Weighted clusters for the SU(4) Heisenberg model on the simple cubic lattice

SU(4) spins, each with four colours, sit on the infinite simple cubic lattice. Its 3D cell has one site (A), and A(1,0,0) is A shifted by (1,0,0) cells. Each cell's three bonds are equivalent, with J = 1: A–A(1,0,0), A–A(0,1,0), A–A(0,0,1).
H = Σ J Pᵢⱼ counts each bond once. Pᵢⱼ swaps two sites' colours. Bound the ground-state energy per site, e.

Bounds are rounded outwards (lower ones down, upper ones up), and a tiny safety margin can shift even round values. Gaps and percentages come from the printed numbers.

Let p be the mean of ⟨P⟩ over the bonds. Then e = 3p. The contents of Young diagrams with at most four rows show 6p ≥ −3 on a six-arm star (A, A(1,0,0), A(−1,0,0), A(0,1,0), A(0,−1,0), A(0,0,1), A(0,0,−1)). Multiplying by 0.5 gives e ≥ −1.5000.

Any state bounds e from above. These repeat a unit along the given cell vectors, perhaps with commuting or disjoint gates on top, so that interval arithmetic can evaluate them on the infinite lattice.
optimized unit | repeated by | e ≤
two unentangled spins | (1,1,0) (1,0,1) (0,1,1) | 10⁻⁶
one 8-site cluster | (2,0,0) (1,0,−2) (0,2,0) | −0.7059
one 8-site cluster joined by four 2-site gates | (2,0,0) (1,0,−2) (0,2,0) | −0.7659

For Anderson's cluster bound, spread one cell's total coupling, 3 for p, over the matching terms in a cluster, to make an operator W. Averaged over its symmetry copies, ⟨W⟩ = e in the ground state, so e ≥ λ for its lowest eigenvalue λ. The weights can be tuned, and other terms added with weights that cancel over equivalent places, since neither changes that average. These are five of 21 clusters tried with tuned weights, each the best trade-off of bound and simplicity in its size range, except IV, picked as a weaker contrast:
I, A with four of its six neighbours: A, A(0,1,0), A(0,−1,0), A(0,0,1), A(0,0,−1)
II, A with its six neighbours: A, A(1,0,0), A(−1,0,0), A(0,1,0), A(0,−1,0), A(0,0,1), A(0,0,−1)
III, A with its six neighbours and one further site: A, A(−1,0,0), A(1,0,0), A(−2,0,0), A(0,1,0), A(0,−1,0), A(0,0,1), A(0,0,−1)
IV, a hexagon with two of its 20 neighbours: A, A(1,0,0), A(1,1,0), A(1,1,1), A(0,1,1), A(0,0,1), A(0,1,0), A(1,0,1)
V, A with its six neighbours and two further sites: A, A(−1,0,0), A(1,0,0), A(−2,0,0), A(2,0,0), A(0,1,0), A(0,−1,0), A(0,0,1), A(0,0,−1)

The table has certified lower bounds on e, with the number of free weights in brackets. The gap is from a row's best bound to the best trial state's energy, relative to 1.5159, that state's depth below the infinite-temperature energy 0.75.
cluster | sites | bonds | equal weights | tuned weights | added pair terms | added three-site terms | gap | seconds
I | 5 | 4 | −2.2501 | none free | none free | none free | 98% | <0.1
II | 7 | 6 | −1.5001 | none free | none free | none free | 48% | 0.1
III | 8 | 7 | −1.6994 | −1.5001 (3) | −1.5001 (7) | −1.5001 (16) | 48% | 0.8
IV | 8 | 12 | −2.1398 | none free | none free | none free | 91% | 0.1
V | 9 | 8 | −1.8442 | −1.5001 (2) | −1.5001 (5) | not run | 48% | 1
The 7 sites of II beat the 8 of IV by 0.6397.

Number the sites of II from 1 to 7. Equal weights put 0.5 for p on 1–2, 1–3, 1–4, 1–5, 1–6, 1–7. For the Young diagrams [2,2,2,1], [3,2,1,1], [4,1,1,1], [3,3,1], [4,2,1], W's lowest levels are −1.5000, −1.5000, −1.5000, −1.0000, −1.0000, and no other sector goes below the least of them. Interval Cholesky factorization proves W ≥ −1.5001, so e ≥ −1.5001.

No cluster here improves on the −1.5000 worked out above. So −1.5000 ≤ e ≤ −0.7659, which is 0.7659 to 1.5000 below the unentangled state's 0. Diagonalizing 8 sites with periods (1,2,0) (1,0,2) (1,−1,−1) gives an uncertified −1.5000.